Vibrational levels v = 0 to 3 of ²⁷Al³¹P⁺

The ⁴Σ⁻ state of ²⁷Al³¹P⁺, not rotating and with electron spin ignored, is modelled in cm⁻¹ on the whole line by

H = −4.22 d²/dx² + V, V = 3471y² − 80y³ − 30y⁴ + 330y⁵ + 440y⁶, y = 1 − e⁻ˣ < 1.

Here x = 1.9(r − 2.502) for a bond length r in Å, and the reduced mass 14.42 u gives the kinetic coefficient K = 4.22. V was fitted to B3LYP/def2-TZVPP energies from 2.26 to 3.00 Å (rms error 0.3 cm⁻¹ about its unrounded minimum) and made to keep a single well outside that range; the rounded numbers define H.

Enclose the eigenvalues E₀ < … < E₃. Could a single Morse curve have these 4 levels? All claims are about this model, not about experiment.

Bounds, including derived ones and any figure marked "at least", are rounded outwards (lower ones down, upper ones up). Unless stated otherwise, widths and differences come from the printed numbers.

A lower bound on E₃ from a trial function needs one on E₄ first. The Morse curve M = 3490y² − 4 lies under V, since V − M ≈ 4 − 19y² − 80y³ − 30y⁴ + 330y⁵ + 440y⁶ is never negative for y ≤ 1 (Sturm's theorem). Its levels, 242.7163(v + ½) − 4.22(v + ½)² − 4, are lower bounds by the min–max principle: E₀ ≥ 116.3, E₁ ≥ 350.5, E₂ ≥ 576.4, E₃ ≥ 793.8 and E₄ ≥ 1002.7.

As trial functions take φ_v = exp(−(28.237 − v)x − 28.75e⁻ˣ) L_v^(56.474 − 2v)(57.5e⁻ˣ), with L a Laguerre polynomial. They are the eigenfunctions of a Morse curve close to 3488.1(y − 0.000452)², and their mean energies ε and variances σ² are rational. Kato's inequalities, ε − σ²/(β − ε) ≤ E_v ≤ ε + σ²/(ε − α) for E_(v−1) ≤ α < ε < β ≤ E_(v+1), pass each level's best bound so far to its neighbour. Going down, the first step is 796.411851 − 3.18398/(1002.7 − 796.411851) for E₃. Going up from E₀ ≤ 119.94753, the first step is 353.451230 + 0.39282/233.5037 for E₁.

v | ε | σ² | lower | upper
0 | 119.947526 | 0.1730 | 119.94678 | 119.94753
1 | 353.451230 | 0.39282 | 353.44948 | 353.45292
2 | 578.805215 | 0.94958 | 578.80085 | 578.80943
3 | 796.411851 | 3.18398 | 796.39641 | 796.42649

Lehmann's method uses all functions at once: if (H − λ)(H − 1002.7) is negative on a j-dimensional space, at least j levels lie between λ and 1002.7, and as at most 4 lie below that, E_(4−j) > λ. Take exp(−(25.237 + k)x − 28.75e⁻ˣ) for k = 0, …, N − 1, which span φ₀ to φ₃ at N = 4. With Ritz values from above, the widths, in parts per million of the fundamental (233.5 cm⁻¹), are as follows. The first row is the table above, and the others are taken before rounding. Only the first row's time includes optimizing the exponents.

functions | E₀ | E₁ | E₂ | E₃ | time
one each | 3.2 | 15 | 37 | 130 | 500 ms
N = 4 | 0.092 | 1.1 | 6.3 | 63 | 6 ms
N = 8 | <0.001 | 0.037 | 0.70 | 24 | 10 ms
N = 12 | <0.001 | <0.001 | <0.001 | 0.045 | 10 ms

Combining the same 4 functions divides the width by 35 for E₀, and by 2.1 for E₃. To these digits no ε falls below its level, though only that of φ₀ is an upper bound in general. The best of these enclosures for ²⁷Al³¹P⁺, rounded outwards, are:

v | E_v | E_v − 2E_(v−1) + E_(v−2)
0 | [119.94717, 119.94718] | –
1 | [353.45024, 353.45025] | –
2 | [578.80489, 578.80490] | [−8.14844, −8.14840]
3 | [796.40567, 796.40569] | [−7.75389, −7.75384]

A Morse spectrum has equal second differences, so these levels are not one. Extrapolating it from the lowest three gives 3E₂ − 3E₁ + E₀ for v = 3. That lies in [796.01109, 796.01116], and is too low by at least 0.39 cm⁻¹.

Gaps and ratios use the printed bounds unless stated. Intermediate decimals and uncertified values are each rounded from full precision.